Two-electron density-matrix bounds for carbonyl fluoride (COF₂) with C–F1 at 2.6 Å, (10e, 9o)

The model geometry is planar C2v, with these bond lengths in Å: each C–F 1.32; C–O 1.16. Angle: F1–C–F2 107°. From there C–F1 is set to 2.6 Å, the pieces moving rigidly. H is the Coulomb Hamiltonian of 10 electrons in the 9 natural orbitals of a ¹A′ CASSCF/cc-pVDZ solution, with 11 inner orbitals (10 a′, 1 a″) kept full. This finite model is defined by its integrals in double precision, and its lower bounds say nothing about the continuum.

Orbitals (Cs labels; main atomic weights; outer means beyond the valence shells):
1 (a″): F2 2pπ
2 (a′): σ(C–F2); F2 2p 67%, C 2s 15%
3 (a′): mixed; O 2p 70%, C 2p 21%
4 (a″): π(C–O); O 2p 70%, C 2p 27%
5 (a′): σ(C–F1); F1 2p 57%, C 2p 18%
6 (a′): σ*(C–F1); F1 2p 43%, C 2p 22%, C 2s 19%
7 (a″): π*(C–O); C 2p 64%, O 2p 28%
8 (a′): σ*(C–F2); C 2p 53%, F2 2p 16%, non-valence 10%
9 (a′): outer

The determinant Φ with occupations |222220000⟩ lies at −311.3319 hartree. E is H's lowest singlet eigenvalue, in millihartree (mEh) from there, and −E will be called the correlation energy. How closely does each positivity condition bound E, and what does it forbid?

Energy bounds are rounded outwards (lower ones down, upper ones up). The gaps and percentages that follow come from the printed numbers, and are rounded down where marked ≥.

⟨H⟩ is linear in the one- and two-electron density matrices (the moments), so its minimum under conditions that every state obeys is a lower bound, here certified in interval arithmetic. The minimizing moments are called the optimum. With annihilators a, occupations n = a†a and their total N, ⟨B†B⟩ ≥ 0 for any linear combination B of monomials aa (D), a†a† (Q) or a†a (G). For aaa (T1) or a†aa (T2), the three-electron terms cancel in ⟨B†B + BB†⟩ ≥ 0. The moments are spin-invariant, and obey the sum rules ⟨X(N − 10)⟩ = ⟨XS_z⟩ = 0 for X = 1 or a†a. So the 10 electrons form 15 singlet and 30 triplet pairs, and the 8 holes 10 and 18. The 918 distinct moments fill blocks of these sizes.
operators | A′ | A″
D, Q, spin 0 | 27 | 18
D, Q, spin 1 | 18 | 18
G, spin 0 | 45 | 36
G, spin 1 | 45 | 36
T1, spin 1/2 | 124 | 116
T1, spin 3/2 | 38 | 46
T2, spin 1/2 | 378 | 351
T2, spin 3/2 | 162 | 162

H couples Φ by V = 257 mEh to a function with occupations |222202000⟩ that lies Δ = 229 above it, so those two alone reach about Δ/2 − √(V² + Δ²/4) = −167. Full CI (2,688 ¹A′ functions) gives a state Ψ with the leading weights |222220000⟩ 0.669, |222202000⟩ 0.271, |222020200⟩ 0.011, |221121100⟩ 0.0076, |222002200⟩ 0.0044, |221112100⟩ 0.0029 and occupations 1.993, 1.977, 1.970, 1.945, 1.424, 0.590, 0.063, 0.028, 0.010. Ψ proves E ≤ −273.828 and is numerically exact, so a lower bound's gap to that is its own slack. Among cheaper upper bounds, CISD (123 functions) gives −240, CISDT (545 functions) gives −250 and CISDTQ (1,401 functions) gives −272.78.

In the ladder, Pauli caps each spin orbital at one electron. An eigenvalue is the least value of a condition's mean square over B with coefficients of norm 1, and the last column has those below −10⁻⁵ of the next two conditions, at each optimum.
conditions | E ≥ | gap | gap over −E | seconds | eigenvalues
D | −10370 | 10096.172 | 3687% | 0.4 | Q −4.0, G −20
D+Pauli | −7408 | 7134.172 | 2605% | 0.4 | Q −1.0, G −8.0
DQ | −717 | 443.172 | 162% | 0.3 | G −1.1, T1 −0.33
DG | −314.6 | 40.772 | 15% | 0.5 | Q −0.080, T1 −0.080
DQG | −290.51 | 16.682 | 6.1% | 0.5 | T1 −0.0091, T2 −0.017
DQG+T1 | −282.06 | 8.232 | 3.0% | 1.2 | T2 −0.0043
DQG+T2 | −274.675 | 0.847 | 0.31% | 13 | T1 −0.00007
DQG+T1+T2 | −274.672 | 0.844 | 0.31% | 13 | –

D alone lets orbital 3 [mixed] hold 4.09 electrons, and Pauli closes 29% of the D gap.

The D+Pauli optimum violates Q, for example on orbital 1 [F2 2pπ]. For B = a†₁↑a†₁↓, B†B = (1−n₁↑)(1−n₁↓) = 1 − n₁↑ − n₁↓ + n₁↑n₁↓ has the mean 0.001 in Ψ, but −0.933 in that optimum. In all, Q closes 94% of the D+Pauli gap. Imposing this inequality alone gives E ≥ −6908, or 7.5% of the gain from Q.

The DQ optimum violates G, for example on orbitals 6 [σ*(C–F1)] and 7 [π*(C–O)]. For B = a†₆↑a₇↓, B†B = (1−n₆↑)n₇↓ = n₇↓ − n₆↑n₇↓ has the mean 0.019 in Ψ, but −0.105 in that optimum. In all, G closes 96% of the DQ gap. Imposing this inequality alone gains next to nothing. All of G on these 2 orbitals gains next to nothing.

The DG optimum violates Q, for example on orbitals 3 [mixed], 5 [σ(C–F1)] and 6 [σ*(C–F1)]. Take B₁ = a†₆↑a†₆↓, B₂ = a†₅↑a†₅↓ and B₃ = a†₃↑a†₃↓.
rounded mean of | Ψ | DG
B₁†B₁ = (1−n₆↑)(1−n₆↓) = 1 − n₆↑ − n₆↓ + n₆↑n₆↓ | 0.696 | 0.621
B₂†B₂ = (1−n₅↑)(1−n₅↓) = 1 − n₅↑ − n₅↓ + n₅↑n₅↓ | 0.283 | 0.245
B₃†B₃ = (1−n₃↑)(1−n₃↓) = 1 − n₃↑ − n₃↓ + n₃↑n₃↓ | 0.005 | 0.009
B₁†B₂ = a₆↓a₆↑a†₅↑a†₅↓ = a†₅↑a†₅↓a₆↓a₆↑ | −0.441 | −0.389
B₁†B₃ = a₆↓a₆↑a†₃↑a†₃↓ = a†₃↑a†₃↓a₆↓a₆↑ | −0.017 | −0.073
B₂†B₃ = a₅↓a₅↑a†₃↑a†₃↓ = a†₃↑a†₃↓a₅↓a₅↑ | 0.010 | −0.025
For B = B₁ + 2B₂ + 2B₃, the last column gives ⟨B†B⟩ = 0.621 + 4×0.245 + 4×0.009 − 4×0.389 − 4×0.073 − 8×0.025 = −0.411, against 0.096 in Ψ. In all, Q closes 59% of the DG gap. Imposing this 3×3 block alone gives E ≥ −314.1, or 2.1% of the gain from Q. All of Q on these 3 orbitals gives E ≥ −302.7, or 49% of that gain.

The DQG optimum violates T1, for example on orbitals 4 [π(C–O)], 5 [σ(C–F1)], 6 [σ*(C–F1)] and 7 [π*(C–O)]. Take B₁ = a₆↑a₄↓a₄↑ and B₂ = a₇↑a₅↓a₄↑ (braces are anticommutators).
rounded mean of | Ψ | DQG
{B₁†, B₁} = n₄↑n₄↓n₆↑ + (1−n₄↑)(1−n₄↓)(1−n₆↑) = 1 − n₄↑ − n₄↓ − n₆↑ + n₄↑n₄↓ + n₄↑n₆↑ + n₄↓n₆↑ | 0.2918 | 0.2966
{B₂†, B₂} = n₄↑n₅↓n₇↑ + (1−n₄↑)(1−n₅↓)(1−n₇↑) | 0.0044 | 0.0000
{B₁†, B₂} = [n₄↑ + (1−n₄↑)]a†₄↓a†₆↑a₇↑a₅↓ = a†₄↓a†₆↑a₇↑a₅↓ | 0.0141 | 0.0195
In the last column B₂ has a mean square of about zero, which by Cauchy–Schwarz leaves no room for such a cross term. For B = B₁ − 10B₂, ⟨B†B + BB†⟩ = 0.2966 + 100×0.0000 − 20×0.0195 = −0.0934, against 0.4498 in Ψ. In all, T1 closes 51% of the DQG gap. Imposing this 2×2 block alone gains next to nothing. All of T1 on these 4 orbitals gives E ≥ −290.31, or 2.4% of the gain from T1.

The DQG optimum violates T2, for example on orbitals 4 [π(C–O)], 6 [σ*(C–F1)] and 7 [π*(C–O)]. For B = a†₆↓a₇↑a₄↑, {B†, B} = n₄↑(1−n₆↓)n₇↑ + (1−n₄↑)n₆↓(1−n₇↑) = n₆↓ − n₄↑n₆↓ + n₄↑n₇↑ − n₆↓n₇↑ has the mean 0.003 in Ψ, but −0.002 in that optimum. In all, T2 closes 95% of the DQG gap. Imposing this inequality alone gives E ≥ −290.47, or 0.3% of the gain from T2. All of T2 on these 3 orbitals gives E ≥ −290.45, or 0.4% of that gain.

The DQG+T1 optimum violates T2, for example on orbitals 1 [F2 2pπ], 3 [mixed], 4 [π(C–O)] and 7 [π*(C–O)]. Take B₁ = a†₃↓a₄↑a₃↑, B₂ = a†₁↓a₄↑a₁↑ and B₃ = a†₇↓a₇↑a₄↑.
rounded mean of | Ψ | DQG+T1
{B₁†, B₁} = n₃↑(1−n₃↓)n₄↑ + (1−n₃↑)n₃↓(1−n₄↑) = n₃↓ − n₃↑n₃↓ + n₃↑n₄↑ − n₃↓n₄↑ | 0.00700 | 0.00582
{B₂†, B₂} = n₁↑(1−n₁↓)n₄↑ + (1−n₁↑)n₁↓(1−n₄↑) | 0.00267 | 0.00548
{B₃†, B₃} = n₄↑n₇↑(1−n₇↓) + (1−n₄↑)(1−n₇↑)n₇↓ | 0.00479 | 0.00247
{B₁†, B₂} = [n₄↑ + (1−n₄↑)]a†₁↓a†₃↑a₃↓a₁↑ = a†₁↓a†₃↑a₃↓a₁↑ | 0.00001 | 0.00047
{B₁†, B₃} = −[n₄↑ + (1−n₄↑)]a†₃↑a†₇↓a₇↑a₃↓ = −a†₃↑a†₇↓a₇↑a₃↓ | −0.00208 | −0.00306
{B₂†, B₃} = −[n₄↑ + (1−n₄↑)]a†₁↑a†₇↓a₇↑a₁↓ = −a†₁↑a†₇↓a₇↑a₁↓ | 0.00245 | 0.00267
For B = B₁ − B₂ + 2B₃, the last column gives ⟨B†B + BB†⟩ = 0.00582 + 0.00548 + 4×0.00247 − 2×0.00047 − 4×0.00306 − 4×0.00267 = −0.00268, against 0.01069 in Ψ. In all, T2 closes 90% of the DQG+T1 gap. Imposing this 3×3 block alone gains next to nothing. All of T2 on these 4 orbitals gives E ≥ −282.04, or 0.3% of the gain from T2.

The optima's moments, here and above, are uncertified. In this selection, n with no arrow counts both spins, and S is an orbital's spin.
rounded mean of | Ψ | DQG+T1+T2 | DQG+T1 | DQG | DQ
n₁ | 1.993 | 1.993 | 1.989 | 1.987 | 1.708
n₂ | 1.977 | 1.977 | 1.975 | 1.972 | 1.798
n₃ | 1.970 | 1.969 | 1.964 | 1.964 | 1.643
n₄ | 1.945 | 1.944 | 1.940 | 1.935 | 1.662
n₅ | 1.424 | 1.424 | 1.425 | 1.426 | 1.285
n₆ | 0.590 | 0.591 | 0.597 | 0.601 | 1.026
n₇ | 0.063 | 0.064 | 0.068 | 0.070 | 0.395
n₈ | 0.028 | 0.029 | 0.031 | 0.033 | 0.326
n₉ | 0.010 | 0.010 | 0.011 | 0.012 | 0.157
a†₆↑a†₆↓a₅↓a₅↑ | −0.441 | −0.441 | −0.439 | −0.440 | −0.023
a†₇↑a†₇↓a₄↓a₄↑ | −0.124 | −0.125 | −0.132 | −0.137 | −0.223
a†₈↑a†₈↓a₂↓a₂↑ | −0.061 | −0.062 | −0.066 | −0.069 | −0.100
S₄·S₇ | −0.012 | −0.012 | −0.011 | −0.012 | −0.002
S₃·S₆ | −0.006 | −0.006 | −0.007 | −0.005 | −0.044

So −274.672 ≤ E ≤ −273.828. CISD provably holds at least 240/290.51 ≥ 82.6% of the correlation energy by DQG, and 240/274.672 ≥ 87.3% by DQG+T1+T2.